Stability against breakup of charges (−1, −1, −1, +2) of masses (3, 1.5, 1.5, 1) in a plane

Four point charges move in a continuous plane, with H = Σ pᵢ²/2mᵢ + Σᵢ<ⱼ qᵢqⱼ/rᵢⱼ and ħ = 1. Particles 1 to 4 have charges −1, −1, −1, +2 and masses 3, 1.5, 1.5, 1. E is the bottom of the spectrum, at zero total momentum, with identical particles symmetric in space. Labels such as 14 name groups of particles. Is there a bound state, and by how much?

All bounds are rounded outwards (lower ones down, upper ones up), with T and the required −V rounded up. Percentages come from the printed numbers and, except the first trial function's, are rounded down.

By the HVZ theorem the continuum starts at the lowest breakup into two fragments. A trial energy proves binding only against lower bounds on those. A fragment with no attraction counts as 0, and a pair with attraction −g/r and ν = 1/mᵢ + 1/mⱼ has −2g²/ν. Triples are bounded below by a verified local energy (Barta) or by their pairs. Upper bounds come from Gaussians or from their own breakups. Rounded outwards:
14: g = 2, ν = 4/3, energy −6
24, 34: g = 2, ν = 5/3, energy −4.8
124, 134: [−8.4453, −8.4139], at least 40% below its pair 14
234: [−7.3802, −7.3398], at least 52% below its pair 24

The breakups, up to symmetry, are:
fragments | their charges | energy
124 + 3 | 0, −1 | [−8.4453, −8.4139]
234 + 1 | 0, −1 | [−7.3802, −7.3398]
14 + 23 | +1, −2 | −6
12 + 34 | −2, +1 | −4.8
123 + 4 | −3, +2 | 0
The lowest is 124 + 3.

A first trial function is exp(−Σ aᵢⱼrᵢⱼ²), with a₁₄ = 3.3, a₂₄ = a₃₄ = 0.35 and the rest zero. Its kinetic energy is Σaν ≈ (3.3 × 4/3 + 2 × 0.35 × 5/3) ≈ 5.57. Each ⟨1/r⟩ is √(2π/Ω), where Ω is the pair's resistance in a network of conductances aᵢⱼ: Ω₁₂ = Ω₁₃ = 3.160, Ω₁₄ = 0.3030, Ω₂₃ = 5.714, Ω₂₄ = Ω₃₄ = 2.857. The potential energy is 2 × 1.410 − 2 × 4.554 + 1.049 − 4 × 1.483 ≈ −11.17. The total, about −5.60, is 34% short of −8.4453.

Sums of such Gaussians, symmetrized and with every aᵢⱼ locally optimized as a random search adds terms, under a growing cap on their widths, give in ball arithmetic the upper bounds U. Margins are relative, and rounded down.
Gaussians | U | margin below −8.4453 | below −8.4139 (no proof) | seconds
1 | −6.37 | −24.6% | −24.3% | 0.02
3 | −8.10 | −4.09% | −3.74% | 0.05
8 | −8.67 | 2.66% | 3.04% | 0.2
20 | −8.8426 | 4.70% | 5.09% | 0.7
60 | −8.8741 | 5.07% | 5.46% | 1.9
200 | −8.8769 | 5.11% | 5.50% | 8.7

U first passes −8.4453 with eight Gaussians. The system is bound, by at least 0.431. A separate splitting of H into triples gives E ≥ −9.672, so the binding energy is at most 1.26.

In the last trial state (⟨1/r⟩ is rounded so as to raise the energy, and ⟨r⟩ is uncertified):
pairs | qᵢqⱼ | ⟨1/r⟩ | ⟨r⟩ | ⟨r⟩ of the pair alone
12, 13 | +1 | 2.1662 | 0.787 | –
14 | −2 | 5.3139 | 0.394 | 0.333
23 | +1 | 1.5654 | 1.04 | –
24, 34 | −2 | 3.2558 | 0.701 | 0.417
Its potential energy is thus V ≤ −17.753, and its kinetic energy is found to be T ≤ 3.8702/m₁ + 1.5274/m₂ + 1.5274/m₃ + 5.5504/m₄. For other masses the same state, best dilated, gives E ≤ −V²/(4T). That proves binding if it's below each breakup whose fragments don't have opposite charges, since a 1/r tail binds any that do. For a fragment of three or more, lighter particles keep the lower bound, and ones f times as heavy at worst multiply it by f. For example:
change | T | E ≤ | those breakups ≥ | verdict
m₁ × 0.8 | 9.1996 | −8.564 | −8.446 (124 + 3) | bound
m₁ × 1.25 | 8.6190 | −9.141 | −10.557 (124 + 3) | undecided
m₂ × 0.8 | 9.1316 | −8.628 | −8.446 (124 + 3) | bound
m₂ × 1.25 | 8.6734 | −9.084 | −10.557 (124 + 3) | undecided
m₄ × 0.8 | 10.265 | −7.675 | −8.446 (124 + 3) | undecided
m₄ × 1.25 | 7.7670 | −10.144 | −10.557 (124 + 3) | undecided
m₂ and m₃ × 0.8 | 9.3862 | −8.394 | −8.446 (124 + 3) | undecided
m₂ and m₃ × 1.25 | 8.4697 | −9.302 | −10.557 (124 + 3) | undecided
At the original masses it's enough that −V ≥ 17.317 > √(4 × 8.8770 × 8.4453). The repulsions add up to at most 5.898 and can only raise thresholds, so they could all be 7.3% stronger.